A sum of squares for a Heisenberg magnet on a tree of nine sites

Site i has spin sᵢ and spin vector Sᵢ (ħ = 1). Enclose the lowest eigenvalue E₀ of
  (a) H = S₁·S₂ + S₂·S₃ + S₂·S₄ + S₄·S₅ + S₅·S₆ + 2S₅·S₇ + 2S₇·S₈ + 2S₈·S₉, with all spins 1/2
  (b) H = 3S₁·S₂ + 3S₂·S₃ + 3S₂·S₄ + 2S₄·S₅ + 3S₅·S₆ + S₅·S₇ + 2S₇·S₈ + S₈·S₉, with all spins 1/2

Bounds are rounded outwards (lower ones down, upper ones up). Percentages come from the rounded numbers as printed.

(a) The aim is to write the energy as a constant plus squares A†A, whose means cannot be negative. Write [i j] for 4Sᵢ·Sⱼ. For spins ½, [i j]² = 3 − 2[i j] and [i j][j k] + [j k][i j] = 2[i k]. H is unchanged by the site permutation (1 3). Average the ground state over the group that this generates, and write ≃ between operators that then have equal means. Let K = 4H ≃ 2[1 2] + [2 4] + [4 5] + [5 6] + 2[5 7] + 2[7 8] + 2[8 9], and take
  A₁ = 4 + [7 8] + [8 9]
    A₁² = 22 + 6[7 8] + 6[8 9] + 2[7 9]
  A₂ = 7 + [4 5] + [5 6] + 2[5 7]
    A₂² = 67 + 12[4 5] + 12[5 6] + 20[5 7] + 2[4 6] + 4[4 7] + 4[6 7]
  A₃ = 5 + [1 2] + [2 3] + [2 4]
    A₃² = 34 + 8[1 2] + 8[2 3] + 8[2 4] + 2[1 3] + 2[1 4] + 2[3 4] ≃ 34 + 16[1 2] + 8[2 4] + 2[1 3] + 4[1 4]
Let W = 8A₁² + 2A₂² + 3A₃², and compare it with the energy term by term:
operator | coefficient in W | in 24K
[1 2] | 3·16 = 48 | 48
[2 4] | 3·8 = 24 | 24
[4 5] | 2·12 = 24 | 24
[5 6] | 2·12 = 24 | 24
[5 7] | 2·20 = 40 | 48
[7 8] | 8·6 = 48 | 48
[8 9] | 8·6 = 48 | 48
[7 9] | 8·2 = 16 | 0
[4 6] | 2·2 = 4 | 0
[4 7] | 2·4 = 8 | 0
[6 7] | 2·4 = 8 | 0
[1 3] | 3·2 = 6 | 0
[1 4] | 3·4 = 12 | 0
1 | 8·22 + 2·67 + 3·34 = 412 | 0
So 24K ≃ W − 412 + 8[5 7] − 16[7 9] − 4[4 6] − 8[4 7] − 8[6 7] − 6[1 3] − 12[1 4]. As ⟨W⟩ ≥ 0 and each bracket is −3 or 1, 4E₀ ≥ (−412 − 24 − 16 − 4 − 8 − 8 − 6 − 12)/24 = −245/12 ≥ −20.4167.

For an upper bound, take −2a + 2b + 2c + d, where a = (1,2)(3,6)(5,7)(8,9), b = (1,6)(2,4)(5,7)(8,9), c = (2,3)(4,6)(5,7)(8,9), d = (1,2)(4,6)(5,9)(7,8) are products of singlets (↑↓ − ↓↑)/√2, with the free spin up. Between two of them, Sᵢ·Sⱼ is −3/4 or 3/4 times the overlap if their bonds link i to j in an odd or even number of steps, and otherwise 0. So
  ⟨a|H|a⟩ = (3/4)(−1 − 2 − 2) = −15/4
  ⟨a|b⟩ = −1/4, ⟨a|H|b⟩ = (−3/16)(−1 − 1 − 1 − 2 − 2) = 21/16
  ⟨a|c⟩ = −1/4, ⟨a|H|c⟩ = (−3/16)(−1 − 1 − 1 − 2 − 2) = 21/16
  ⟨a|d⟩ = −1/4, ⟨a|H|d⟩ = (−3/16)(−1 − 2 − 2 − 2) = 21/16
  ⟨b|H|b⟩ = (3/4)(−1 − 2 − 2) = −15/4
  ⟨b|c⟩ = 1/4, ⟨b|H|c⟩ = (3/16)(−1 − 1 − 1 − 2 − 2) = −21/16
  ⟨b|d⟩ = 1/4, ⟨b|H|d⟩ = (3/16)(−1 − 1 − 2 − 2 − 2) = −3/2
  ⟨c|H|c⟩ = (3/4)(−1 − 2 − 2) = −15/4
  ⟨c|d⟩ = 1/4, ⟨c|H|d⟩ = (3/16)(−1 − 1 − 2 − 2 − 2) = −3/2
  ⟨d|H|d⟩ = (3/4)(−1 − 2) = −9/4
and ⟨H⟩ = [4·(−15/4) − 8·(21/16) − 8·(21/16) − 4·(21/16) + 4·(−15/4) + 8·(−21/16) + 4·(−3/2) + 4·(−15/4) + 4·(−3/2) − 9/4]/[4 − 8·(−1/4) − 8·(−1/4) − 4·(−1/4) + 4 + 8·(1/4) + 4·(1/4) + 4 + 4·(1/4) + 1] = −48/11 ≤ −4.3636.

Hence −5.1042 ≤ E₀ ≤ −4.3636, a gap of 17% of the trial energy's depth below the spectrum's mean (at 0). Numerically (uncertified) E₀ ≈ −4.7953, so the upper bound has 58% of the slack.

(b) Average as before. Let K = 4H ≃ 6[1 2] + 3[2 4] + 2[4 5] + 3[5 6] + [5 7] + 2[7 8] + [8 9], and take
  A₁ = 5 + [1 2] + [2 3] + [2 4]
    A₁² = 34 + 8[1 2] + 8[2 3] + 8[2 4] + 2[1 3] + 2[1 4] + 2[3 4] ≃ 34 + 16[1 2] + 8[2 4] + 2[1 3] + 4[1 4]
  A₂ = 7 + 2[7 8] + [8 9]
    A₂² = 64 + 20[7 8] + 12[8 9] + 4[7 9]
  A₃ = [4 5] + 3[4 6] − 2[4 7]
    A₃² = 42 − 2[4 5] + 6[5 6] − 4[5 7] − 18[4 6] − 12[6 7] − 8[4 7]
  A₄ = 11 + 2[4 5] + 3[5 6] + [5 7]
    A₄² = 163 + 36[4 5] + 48[5 6] + 20[5 7] + 12[4 6] + 4[4 7] + 6[6 7]
Let W = 27A₁² + 6A₂² + 2A₃² + 4A₄²:
operator | in W | in 72K
[1 2] | 27·16 = 432 | 432
[2 4] | 27·8 = 216 | 216
[4 5] | 2·(−2) + 4·36 = 140 | 144
[5 6] | 2·6 + 4·48 = 204 | 216
[5 7] | 2·(−4) + 4·20 = 72 | 72
[7 8] | 6·20 = 120 | 144
[8 9] | 6·12 = 72 | 72
[1 3] | 27·2 = 54 | 0
[1 4] | 27·4 = 108 | 0
[7 9] | 6·4 = 24 | 0
[4 6] | 2·(−18) + 4·12 = 12 | 0
[6 7] | 2·(−12) + 4·6 = 0 | 0
[4 7] | 2·(−8) + 4·4 = 0 | 0
1 | 27·34 + 6·64 + 2·42 + 4·163 = 2038 | 0
So 72K ≃ W − 2038 + 4[4 5] + 12[5 6] + 24[7 8] − 54[1 3] − 108[1 4] − 24[7 9] − 12[4 6]. Thus 4E₀ ≥ (−2038 − 12 − 36 − 72 − 54 − 108 − 24 − 12)/72 = −589/18 ≥ −32.7223.

For an upper bound, take −2a + 2b + 2c + d, where a = (1,2)(3,9)(5,6)(7,8), b = (1,9)(2,4)(5,6)(7,8), c = (2,3)(4,9)(5,6)(7,8), d = (1,2)(3,9)(4,5)(7,8). So
  ⟨a|H|a⟩ = (3/4)(−3 − 3 − 2) = −6
  ⟨a|b⟩ = −1/4, ⟨a|H|b⟩ = (−3/16)(−3 − 3 − 3 − 3 − 2) = 21/8
  ⟨a|c⟩ = −1/4, ⟨a|H|c⟩ = (−3/16)(−3 − 3 − 3 − 3 − 2) = 21/8
  ⟨a|d⟩ = −1/2, ⟨a|H|d⟩ = (−3/8)(−3 − 2 − 3 − 2) = 15/4
  ⟨b|H|b⟩ = (3/4)(−3 − 3 − 2) = −6
  ⟨b|c⟩ = 1/4, ⟨b|H|c⟩ = (3/16)(−3 − 3 − 3 − 3 − 2) = −21/8
  ⟨b|d⟩ = 1/8, ⟨b|H|d⟩ = (3/32)(−3 − 3 − 3 − 2 − 3 − 2) = −3/2
  ⟨c|H|c⟩ = (3/4)(−3 − 3 − 2) = −6
  ⟨c|d⟩ = 1/8, ⟨c|H|d⟩ = (3/32)(−3 − 3 − 3 − 2 − 3 − 2) = −3/2
  ⟨d|H|d⟩ = (3/4)(−3 − 2 − 2) = −21/4
and ⟨H⟩ = [4·(−6) − 8·(21/8) − 8·(21/8) − 4·(15/4) + 4·(−6) + 8·(−21/8) + 4·(−3/2) + 4·(−6) + 4·(−3/2) − 21/4]/[4 − 8·(−1/4) − 8·(−1/4) − 4·(−1/2) + 4 + 8·(1/4) + 4·(1/8) + 4 + 4·(1/8) + 1] = −669/88 ≤ −7.6022.

Hence −8.1806 ≤ E₀ ≤ −7.6022, a gap of 7.6% of the trial energy's depth below the spectrum's mean (at 0). Numerically E₀ ≈ −7.9189, so the upper bound has 55% of the slack.